Bounds from closed walks for the mass-imbalanced Hubbard model on the square lattice at n = 1

Spin-½ electrons move on an infinite two-dimensional lattice. The bond vectors, in the lattice basis, are (1,0), (0,1). Each site has four bonds.

  H = Σ_bonds [−t↑ T↑_ij − t↓ T↓_ij] + Σ_sites U d_i,

with T↑_ij = c†_i↑ c_j↑ + h.c., T↓_ij = c†_i↓ c_j↓ + h.c., n_i = n_i↑ + n_i↓ and d_i = n_i↑ n_i↓. Here t↑ = 1, t↓ = 0.4 and U = 4. There is n = 1 electron per site, with any magnetization, and e is the ground-state energy per site. What do closed walks prove about e and ⟨d⟩?

Bounds are rounded outwards (lower ones down, upper ones up). Gaps come from the printed bounds, as does the percentage after “at least”, which is rounded down.

The Langer–Mattis bound. The lattice is bipartite, so averaging over particle–hole conjugation makes every ⟨n_iσ⟩ = ½. Then b_iσ = (2n_i,−σ − 1)c_iσ has {b, b†} = 1 and ⟨{c, b†}⟩ = 0, so c and b obey Pauli's principle as two orbitals would. Since d = (c†b + b†c)/4 + n_σ/2, H is quadratic in them apart from U/4 per site, and a level ε of the spin-up hopping matrix gives the block [[ε, 5/7], [5/7, 0]] for spin up and 0.4 times that for spin down, with U shared in the ratio of the hoppings. Filling the negative levels gives
  e ≥ 1 − avg √(0.49ε² + 1),
where avg is the mean over that matrix's spectrum. The Fermi sea of the mean hopping in a staggered magnetic field ±Δ has ⟨d_i⟩ = ¼ − m_i², m_i being its staggered shift of ⟨n_i↑⟩. With |U|m² ≥ 2Δm − Δ²/|U|,
  e ≤ 1 + Δ²/4 − avg √(0.49ε² + Δ²).

The band is ε = −2 cos k₁ − 2 cos k₂. Let w count the walks of j steps to each site. Then Σw², averaged over the start, is M_2j = avg ε^2j.
  From the origin, by j:
    1: 1 on (−1,0), (0,−1), (0,1), (1,0). Σw² = 4.
    2: 4 on (0,0); 2 on (−1,−1), (−1,1), (1,−1), (1,1); 1 on (−2,0), (0,−2), (0,2), (2,0). Σw² = 36.
    3: 9 on (−1,0), (0,−1), (0,1), (1,0); 3 on (−2,−1), (−2,1), (−1,−2), (−1,2), (1,−2), (1,2), (2,−1), (2,1); 1 on (−3,0), (0,−3), (0,3), (3,0). Σw² = 400.
    4: 36 on (0,0); 24 on 4 sites; 16 on 4 sites; 6 on 4 sites; 4 on 8 sites; 1 on 4 sites. Σw² = 4900.
    5: 100 on 4 sites; 50 on 8 sites; 25 on 4 sites; 10 on 8 sites; 5 on 8 sites; 1 on 4 sites. Σw² = 63504.
    6: 400 on (0,0); 300 on 4 sites; 225 on 4 sites; 120 on 4 sites; 90 on 8 sites; 36 on 4 sites; 20 on 4 sites; 15 on 8 sites; 6 on 8 sites; 1 on 4 sites. Σw² = 853776.
So M_2 = 4, M_4 = 36, M_6 = 400, M_8 = 4900, M_10 = 63504 and M_12 = 853776.

In x = ε², the square root has negative even derivatives and positive odd ones. So Gauss's quadrature overestimates its mean, and Radau's, with an extra node at x = 0, underestimates it.
  One Gauss node, at M_2: e ≥ 1 − √(0.49 × 4 + 1) ≥ −0.7205.
  One Radau node, at M_4/M_2 = 9 with weight M_2²/M_4 = 4/9, and Δ = 1.7: 1 + 0.7225 − (5/9) × 1.7 − (4/9)√(0.49 × 9 + 2.89) gives e ≤ −0.4227.
More nodes are zeros of the orthogonal polynomials P_(j+1) = εP_j − a_j P_(j−1), with a_j = 4, 5, 3.8, 409/95, 30095/7771, ≈4.1692. Numbers marked ≈ are rounded from exact fractions, which the later steps use. An equation with ≈ has rounded coefficients, and the nodes solve the exact one. Each sum is of weight × square root, and its bound is certified from unrounded values.
  Gauss, to M_6: 5x² − 64x + 76 = 0 at 1.32457 and 11.47543; 0.73643 × 1.28415 + 0.26357 × 2.57351 ≈ 1.62399, so e ≥ −0.6240.
  Radau, to M_8, Δ = 1.6: 19x² − 325x + 1025 = 0 at 4.17084 and 12.93443; 0.39903 × 1.60000 + 0.43056 × 2.14563 + 0.17041 × 2.98293 ≈ 2.07059, so e ≤ −0.4305.
  Gauss, to M_10: 409x³ − 8580x² + 42339x − 24076 = 0 at 0.65216, 6.55429 and 13.77155; 0.58063 × 1.14872 + 0.29846 × 2.05222 + 0.12091 × 2.78353 ≈ 1.61604, so e ≥ −0.6161.
  Radau, to M_12, Δ = 1.6: x³ − 25.147x² + 174.83x − 283.78 ≈ 0 at 2.33397, 8.48728 and 14.32596; 0.31625 × 1.60000 + 0.37786 × 1.92449 + 0.21649 × 2.59206 + 0.08940 × 3.09511 ≈ 2.07105, so e ≤ −0.4310.
Walks of 16 steps give −0.6151 ≤ e ≤ −0.4310, and of 24 or 32 steps give −0.6149 ≤ e ≤ −0.4310, in <0.1 s. By Radau's rule the lower formula is at most −0.6148.

Anderson's bound instead spreads one cell of H − μN over equivalent terms of an operator h on the sites 01 02 10 11 12 21, numbered from 1, and takes its lowest level over all particle numbers. Sites are named by position, so 10 is the site at (1,0). The best weights, at μ = 1.97, round to
  h = −0.14(T↓_12 + T↓_25)/2 − 0.41(T↓_14 + T↓_45)/2 − 0.25(T↓_34 + T↓_46)/2 − 0.19(T↑_12 + T↑_25)/2 − (T↑_14 + T↑_45)/2 − 0.81(T↑_34 + T↑_46)/2 + 0.52(d_1 + d_5)/2 + 0.27 d_2 + 0.09(d_3 + d_6)/2 + 3.12 d_4 − 0.25(n_1 + n_5)/2 − 0.13 n_2 − 0.04(n_3 + n_6)/2 − 1.55 n_4.
With 0, 1, 2, … electrons the lowest levels are about 0.00, −1.99, −2.36, −2.53, −2.61, −2.668, −2.679, −2.663, −2.60, −2.51, −2.33, −1.94, 0.06. The proved minimum gives e ≥ −2.6795 + 1.97 = −0.7095. A separate certificate, not shown, has less rounded coefficients, and its own minimum over all particle numbers gives −0.7093.
Below, U varies, and the best bounds' gap is relative to |upper bound|.
U | Langer–Mattis | cluster | upper bound | gap
1 | −0.9428 | −1.1722 | −0.8851 | 6.5%
2 | −0.8045 | −0.9866 | −0.6798 | 18%
4 | −0.6149 | −0.7093 | −0.4310 | 43%
8 | −0.4047 | −0.4017 | −0.2361 | 70%
16 | −0.2305 | −0.1916 | −0.1213 | 58%
The cluster is better at U = 8 and 16. At large U the two formulas tend to −3.92/|U| and −1.96/|U|.

At U = 4, a Hartree–Fock state in a doubled cell (local spins up to 0.41, hardly any net spin, densities that differ by up to 0.15 on equivalent sites) improves the upper bound to −0.4578, so at least 14% of the gap between the two 32-step bounds lies on the upper side. Thus −0.6149 ≤ e ≤ −0.4578. The lower bound comes from walks of 32 steps, by a separate certificate that is not shown. Since e is concave in U with slope ⟨d⟩, the chord to U = 16 gives ⟨d⟩ ≥ (−0.1916 + 0.4578)/12 ≥ 0.022, and that to U = 1 gives ⟨d⟩ ≤ (−0.4578 + 0.9428)/3 ≤ 0.162. Uncertified, the lower formula's slope is 0.075, and the best trial state has 0.080.